Bounds from concavity in the Emery model on the CuO₂ plane

Spin-½ holes move on an infinite two-dimensional lattice with sites A, B and C in each cell. A is copper, and the rest oxygen. Each cell's bonds, with the far end's cell offset in brackets, are A–B, A–C, B–A(1,0), C–A(0,1). Coordination numbers are 4 for A, and 2 for B and C.

  H = Σ_bonds [−t T_ij + V n_i n_j] + Σ_sites [U d_i + ε n_i],

with T_ij = Σ_σ (c†_iσ c_jσ + h.c.), n_i = n_i↑ + n_i↓ and d_i = n_i↑ n_i↓. Here t = 1 and V = 0.5; U = 10, ε = 0 on A; U = 4, ε = 4 on B and C. There are n = 1/3 holes per site, or 1 per cell, and e is the ground-state energy per site. Let x = 4 be the value of ε where it is not zero. What do energy bounds at other values of x prove about w = ⟨∂H/∂x⟩ per site, in any ground state at x = 4?

Bounds on e and w are rounded outwards (lower ones down, upper ones up). Gaps come from the printed numbers.

Here w = (2/3)⟨n_i on B and C⟩, averaged over equivalent terms. The ground state at x = 4 is a trial state at any other x, so e(x) ≤ e(4) + (x − 4)w. A lower bound at a larger x therefore limits w from below, and one at a smaller x from above.

Lower bounds come from Anderson's argument. In a symmetry-averaged state equivalent terms have equal means, so one cell of H − μ Σ n_i has the same mean as any cluster operator h with the same total coefficient for each type of term. That mean is at least the lowest level of h over all particle numbers. The equivalent sites are B ~ C. The coefficients are optimized on the sites A00 B00 C00 A01, and then on A01 B01 A10 C10 A11 B11 C11 A12, there with T_ij and S_i·S_j allowed on further pairs (S_i the spin at i), in 7 s a point. Sites are named by position, so B10 is site B of cell (1,0). Upper bounds are from mean-field states or strips in matrix-product states of bond dimension up to 64. The gap between the two is given relative to the energy that the upper bound gains over uncorrelated sites, filled at random so as to minimize just the on-site terms. These have energy 0.

At x = 4, with sites numbered from 1 as listed, the coefficients on four sites, at μ = −0.21, round to
  h = −0.12 T_12 − 1.89 T_13 − 1.99 T_34 + 5.14 d_1 + 4.86 d_4 − 0.49 d_2 + 8.49 d_3 − 0.08 n_1 n_2 + 1.27 n_1 n_3 + 0.81 n_3 n_4 + 0.3 n_2 + 8.12 n_3 + 0.05 n_1 + 0.16 n_4.
With 0, 1, 2, … holes the lowest levels are about 0.00, −0.752, −0.754, −0.758, −0.762, 3.15, 8.22, 21.96, 43.26. The proved minimum gives e ≥ [−0.7618 − 0.21]/3 ≥ −0.3240. A separate certificate, not shown, has less rounded coefficients, and its own minimum over all particle numbers gives −0.3215.

At x = 8, the coefficients on four sites, at μ = −0.05, round to
  h = −0.02 T_12 − 1.99 T_13 − 1.99 T_34 + 5.04 d_1 + 4.96 d_4 − 0.1 d_2 + 8.1 d_3 − 0.06 n_1 n_2 + 1.06 n_1 n_3 + n_3 n_4 + 0.11 n_2 + 15.99 n_3 + 0.01 n_1 + 0.04 n_4.
The levels are about 0.00, −0.457, −0.458, −0.417, −0.454, 3.94, 8.91, 29.72, 58.30. The proved minimum gives e ≥ [−0.4584 − 0.05]/3 ≥ −0.1695.

The table's other lower bounds, including all those on 8 sites, come from separate certificates that are not shown. Unless stated otherwise, what follows uses the better lower bound in each row.
x | lower bound, 4 sites | lower bound, 8 sites | upper bound | gap
0 | −0.8243 | −0.7189 | – | –
1 | −0.6496 | −0.5505 | – | –
2 | −0.5079 | −0.4234 | −0.3792 | 12%
3 | −0.3997 | −0.3341 | – | –
4 | −0.3215 | −0.2727 | −0.2581 | 5.7%
6 | −0.2240 | −0.1971 | – | –
8 | −0.1695 | −0.1536 | −0.1500 | 2.4%
12 | −0.1131 | −0.1060 | – | –
16 | −0.0847 | −0.0808 | – | –

The chords from x = 4 are:
  to 0: w ≤ (−0.2581 + 0.7189)/4 ≤ 0.116
  to 1: w ≤ (−0.2581 + 0.5505)/3 ≤ 0.098
  to 2: w ≤ (−0.2581 + 0.4234)/2 ≤ 0.083
  to 3: w ≤ (−0.2581 + 0.3341) ≤ 0.076
  to 6: w ≥ (−0.1971 + 0.2581)/2 ≥ 0.030
  to 8: w ≥ (−0.1536 + 0.2581)/4 ≥ 0.026
  to 12: w ≥ (−0.1060 + 0.2581)/8 ≥ 0.019
  to 16: w ≥ (−0.0808 + 0.2581)/12 ≥ 0.014
So 0.030 ≤ w ≤ 0.076, from x = 6 and 3. The trial state has 0.044 (uncertified). With four sites the range is 0.022 to 0.125.

At x = 2 the best chords go to 4 and 0: w ≥ (−0.2727 + 0.3792)/2 ≥ 0.053 and w ≤ (−0.3792 + 0.7189)/2 ≤ 0.170, against 0.082 in the trial state.
At x = 8 the best chords go to 12 and 6: w ≥ (−0.1060 + 0.1500)/4 ≥ 0.011 and w ≤ (−0.1500 + 0.1971)/2 ≤ 0.024, against 0.016 in the trial state.
Thus w falls by at least 0.029 from x = 2 to 8. Concavity also fills in the table: e(5) is at least the average of −0.2727 and −0.1971, so at least −0.2349, and at most −0.2581 + 1 × (0.076) ≤ −0.1821.